Glauber dynamics of the Ising ferromagnet in a field on the Shastry–Sutherland lattice

Every site of the Shastry–Sutherland lattice (each site has 4 axial bonds and 1 diagonal bond) has a spin + or −. A configuration's weight has a factor 4/3 per axial bond with equal spins, 2 per diagonal bond with equal spins and 5 per +. At rate 1 each site is redrawn given the rest. Bound the generator's least nonzero decay rate Δ, for all large periodic systems whose sides are multiples of 6 cells.

All bounds and ranges are rounded outwards (lower limits down, upper ones up). The percentage width comes from the printed bounds.

Dobrushin's bound. A one-site difference between two coupled copies heals at rate 1. It spreads to a neighbour no faster than its influence, the total variation by which it changes that neighbour's law. So Δ ≥ 1 − Σ influence. Throughout, outside neighbours are treated as independent, even if shared or adjacent, which only adds cases. A site's law, as one neighbour (the partner) changes, with one row for each value of its odds:
other neighbours | odds +:− without the partner | P(+) if the partner is +, − | influence (decimals rounded up)
axial bond:
axial +++, diagonal + | 640:27 | 2560/2641, 160/169 | 0.0226
axial +++, diagonal − | 160:27 | 640/721, 40/49 | 360/5047
axial ++−, diagonal + | 40:3 | 160/169, 10/11 | 70/1859
axial ++−, diagonal − | 10:3 | 40/49, 5/7 | 5/49
axial +−−, diagonal + | 15:2 | 10/11, 45/53 | 35/583
axial +−−, diagonal − | 15:8 | 5/7, 45/77 | 10/77
axial −−−, diagonal + | 135:32 | 45/53, 405/533 | 0.0893
axial −−−, diagonal − | 135:128 | 45/77, 405/917 | 0.1428
diagonal bond:
axial ++++ | 1280:81 | 2560/2641, 640/721 | 0.0817
axial +++− | 80:9 | 160/169, 40/49 | 1080/8281
axial ++−− | 5:1 | 10/11, 5/7 | 15/77
axial +−−− | 45:16 | 45/53, 45/77 | 1080/4081
axial −−−− | 405:256 | 405/533, 405/917 | 0.3182
With the largest influences rounded up, 1 − (4·0.1428 + 1·0.3182) gives Δ ≥ 0.1106.

Pairs. Minus the generator is a sum H of projectors hₓ = 1 − (conditional average over site x), which commute unless adjacent, so H² ≥ H + Σ{h,h′} over bonds. Also {h,h′} ≥ −c(h + h′), with c the two sites' maximal correlation given the rest. The largest distinct values:
bond | their odds without each other | joint weights | c²
axial | 135:128, 135:128 | [[18225,12960], [12960,16384]] | 0.02038
diagonal | 405:256, 405:256 | [[164025,51840], [51840,65536]] | 0.1012
So the largest c on each bond equals the largest influence, and this gains nothing on Dobrushin.

The coefficient of h may depend on the other sites, which h leaves alone. An exact check shows {h,h′} + ah + a′h′ ≥ 0 with these a, listed by the site's odds without its partner, for partner +, −:
axial bond: 640:27 → 0.08, −0.04; 160:27 → 0.11, −0.03; 40:3 → 0.08, −0.03; 135:32 → 0.13, −0.02; 135:128 → 0.45, −0.01; 10:3 → 0.17, −0.03; 15:2 → 0.08, −0.01; 15:8 → 0.28, −0.05
diagonal bond: 1280:81 → 0.13, −0.01; 80:9 → 0.23, −0.03; 405:256 → 0.54, 0.47; 5:1 → 0.35, −0.04; 45:16 → 0.34, 0.14
Over its bonds, a site's a add up, for example, to −0.04 + 3·0.08 + 0.23 = 0.43 amid axial +++−, diagonal +; −2·0.03 + 2·0.08 + 0.35 = 0.45 amid axial ++−−, diagonal +; −0.03 + 3·0.17 − 0.03 = 0.45 amid axial +++−, diagonal −; −2·0.03 + 2·0.28 − 0.04 = 0.46 amid axial ++−−, diagonal −; 0.13 − 3·0.01 + 0.34 = 0.44 amid axial +−−−, diagonal +; 0.45 − 3·0.05 + 0.14 = 0.44 amid axial +−−−, diagonal −; −4·0.02 + 0.54 = 0.46 amid axial −−−−, diagonal +. The largest possible sum is 0.46, so Δ ≥ 0.54.

Clusters. A semidefinite program shares the products in H² among the bonds and the connected sets of k sites, so that each set's Σb{h,h′} + Σah is ≥ 0 for every boundary. Then Δ ≥ 1 − Σa, summed over the sets that contain a site.
k | shapes | boundary cases | Δ ≥ (each a constant) | Δ ≥ (each a depends on the neighbours) | unknowns in the latter | seconds
2 | 2 | 51 | 0.1107 | 0.580 | 26 | 0.03
3 | 3 | 487 | 0.235 | 0.700 | 143 | 0.9
Without the positive products of non-neighbours, k = 3 gives 0.655.

Upper bound. Δ ≤ ⟨H²⟩/⟨H⟩ for any test function. Take Σεₓuₓ, with u = 1, −1 on +, − and ε of one sign. With dₓ = hₓuₓ, the ratio is 1 + 2Σ_bonds Re(ε*ε′)⟨dd′⟩/Σ_sites |ε|²⟨d²⟩. Each average lies between its extremes over all boundary conditions of a surrounding patch:
patch | ⟨d²⟩ | ⟨dd′⟩ axial | ⟨dd′⟩ diagonal | Δ ≤
9 sites (0.02 s) | 0.141 to 0.238 | −0.0114 to −0.0038 | −0.0356 to −0.0129 | 0.882
14 sites (0.04 s) | 0.142 to 0.174 | −0.00687 to −0.00391 | −0.023 to −0.013 | 0.836
20 sites (1 s) | 0.143 to 0.151 | −0.00492 to −0.00395 | −0.0143 to −0.0132 | 0.808
Per cell, the last is 1 + (−16·0.00395 − 4·0.0132)/(4·0.151). So 0.700 ≤ Δ ≤ 0.808, a width of 13% of the upper bound.